Bounds on the spin states of a dimer of face-sharing t₂g ions with eight electrons

The cluster has six orbitals and eight electrons, with model parameters in eV:
- ions A and B: orbitals a, e and e′ at ε = 0, with a raised by 0.3; U = 3, J = 0.7
Each atom has Σ εᵢnᵢ + U Σ nᵢ↑nᵢ↓, plus Kanamori's (U − 5J/2)nᵢnⱼ − 2J Sᵢ·Sⱼ + J(c†ᵢ↑c†ᵢ↓cⱼ↓cⱼ↑ + h.c.) for each pair of its orbitals. The hopping −t Σσ (c†ᵢσ cⱼσ + h.c.) has t = 0.8 for A(a)–B(a); t = −0.2 for A(e)–B(e) and A(e′)–B(e′).

E(S) is this finite model's lowest energy with total spin S, measured from 18.4 eV, the rounded minimum without hopping. Which spin is lowest, and how much of the Hilbert space does a proof need?

Bounds are rounded outwards (lower ones down, upper ones up, after a tiny safety margin that can shift even round values). Differences and percentages come from the printed numbers.

Write n(s) for an atom with n electrons and spin s. The atomic multiplets used below are
- A and B: 2(1) at 0.9; 2(0) at 2.3; 3(3/2) at 3; 3(1/2) at 5.038, 5.1 and 6.562; 4(1) at 9.2 and 9.5; 4(0) at 10.466, 10.6, 10.9 and 12.834; 5(1/2) at 16.3 and 16.6; 6(0) at 24.6

Sort the states of spin S into classes by the multiplet on each atom, merging classes that differ by a symmetry of the bond pattern. If a state's parts have lengths xₖ, then ⟨H⟩ ≥ Σ fₖxₖ² − 2Σ τₖₗxₖxₗ, where fₖ is class k's atomic energy and τₖₗ, for l < k, is the norm of the hopping between two classes. So this comparison matrix's lowest eigenvalue bounds E(S) from below. H also conserves the parity of the electron count in each of {A(a), B(a)}, {A(e), B(e)} and {A(e′), B(e′)}, so each parity sector can have its own matrix, and E(S) is at least the least of their bounds. Numerically a lowest state lies in (even, odd, odd) for S = 0 and 1 and (odd, odd, even) for S = 2. There the matrix has nine classes for S = 0, 10 classes for S = 1 and two classes for S = 2.

class | A B | f | τ to earlier rows, S = 0 | τ to earlier rows, S = 1 | τ to earlier rows, S = 2 | x² at the bound, S = 0 | true weight
1 | 4(1) 4(1) | 0 | – | – | no such state | 0.851 | 0.860
2 | 4(1) 4(1) | 0.3 | no such state | no such state | – | – | –
3 | 5(1/2) 3(3/2) | 0.9 | no such state | 0.231 to 1 | no such state | – | –
4 | 5(1/2) 3(3/2) | 1.2 | no such state | no such state | 1.00 to 2 | – | –
5 | 4(1) 4(0) | 1.4 | no such state | 0.231 to 3 | no such state | – | –
6 | 4(1) 4(0) | 1.566 | no such state | 0.813 to 3 | no such state | – | –
7 | 4(1) 4(0) | 2 | no such state | – | no such state | – | –
8 | 4(0) 4(0) | 2.8 | – | no such state | no such state | 0.009 | 0.008
9 | 4(0) 4(0) | 2.966 | – | no such state | no such state | 0.005 | 0.003
10 | 5(1/2) 3(1/2) | 3 | 0.346 to 1, 0.346 to 8, 0.996 to 9 | 0.283 to 1, 0.327 to 5, 0.575 to 6 | no such state | 0.017 | 0.015
11 | 5(1/2) 3(1/2) | 3.238 | 1.16 to 1, 0.668 to 8, 0.312 to 9 | 0.945 to 1, 0.945 to 5, 0.312 to 6, 0.220 to 7 | no such state | 0.095 | 0.093
12 | 4(0) 4(0) | 3.4 | 0.220 to 11 | no such state | no such state | 0.0009 | <10⁻⁵
13 | 4(1) 4(0) | 3.934 | no such state | 0.439 to 3, 0.310 to 10, 0.112 to 11 | no such state | – | –
14 | 5(1/2) 3(1/2) | 4.762 | 0.763 to 1, 0.440 to 8, 0.137 to 9, 0.334 to 12 | 0.623 to 1, 0.623 to 5, 0.137 to 6, 0.334 to 7, 0.368 to 13 | no such state | 0.021 | 0.020
15 | 4(0) 4(0) | 5.334 | 0.537 to 10, 0.112 to 11, 0.368 to 14 | no such state | no such state | 0.0007 | 0.0004
16 | 6(0) 2(1) | 7.1 | no such state | 0.924 to 3, 0.653 to 10, 0.236 to 11, 0.156 to 14 | no such state | – | –
17 | 6(0) 2(0) | 8.5 | 1.13 to 10, 0.236 to 11, 0.156 to 14 | no such state | no such state | 0.0007 | 0.0007

With their entries unrounded, the matrices' lowest eigenvalues are at least −0.5563, −0.5830 and −0.3466. Next, keep all states below a cut in f. Alone they give an upper bound. Keeping their coupling to the rest, whose own block is replaced by floors from its comparison matrix, gives a lower bound. For S = 0 the cuts keep 9, 26, 92 and 103 of 105 states. The last row is a verified diagonalization, and the others took 0.3 s in all.

method | E(0) | E(1) | E(2)
classes by charge alone | ≥ −0.867 | ≥ −1.449 | ≥ −0.647
classes by multiplet | ≥ −0.613 | ≥ −0.611 | ≥ −0.347
classes by multiplet and parity | ≥ −0.610 | ≥ −0.583 | ≥ −0.347
cut at 1 eV | [−0.610, 0.001] | [−0.583, −0.055] | [−0.347, −0.152]
cut at 3 eV | [−0.610, 0.001] | [−0.536, −0.095] | [−0.347, −0.346]
cut at 6 eV | [−0.544, −0.537] | [−0.531, −0.505] | [−0.347, −0.346]
cut at 10 eV | [−0.544, −0.543] | [−0.531, −0.530] | [−0.347, −0.346]
all states | [−0.5435, −0.5434] | [−0.5304, −0.5303] | [−0.3466, −0.3465]

For S = 0 the multiplet bound in the sector shown misses the last row's upper end by 0.0129 eV, or 2.4% of |E(0)|, which measures the gain from hopping. Making the true state's couplings between classes all negative changes nothing, so the slack comes from its parts not attaining the norms and floors. The ground state is a singlet, and the triplet is 13.0 to 13.2 meV higher. Given its upper bound, the rows down to the cut at 3 eV already exclude the other spins shown. Successive intervals from S = 0 are in the ratio 1 : 14.03, where a Heisenberg coupling gives 1 : 2 and pure double exchange gives equal ones.

With every hopping scaled, the bound by multiplet and parity and a numerical eigenvector give these brackets.

factor | E(0) | E(1) | E(2) | width/|E(0)|
0.25 | [−0.0379, −0.0358] | [−0.0285, −0.0271] | [−0.01098, −0.01097] | 5.9%
0.5 | [−0.153, −0.141] | [−0.1226, −0.1151] | [−0.04245, −0.04244] | 8.5%
1.5 | [−1.318, −1.143] | [−1.351, −1.225] | [−0.81605, −0.81604] | 15%
2 | [−2.191, −1.872] | [−2.255, −2.054] | [−1.30001, −1.29999] | 17%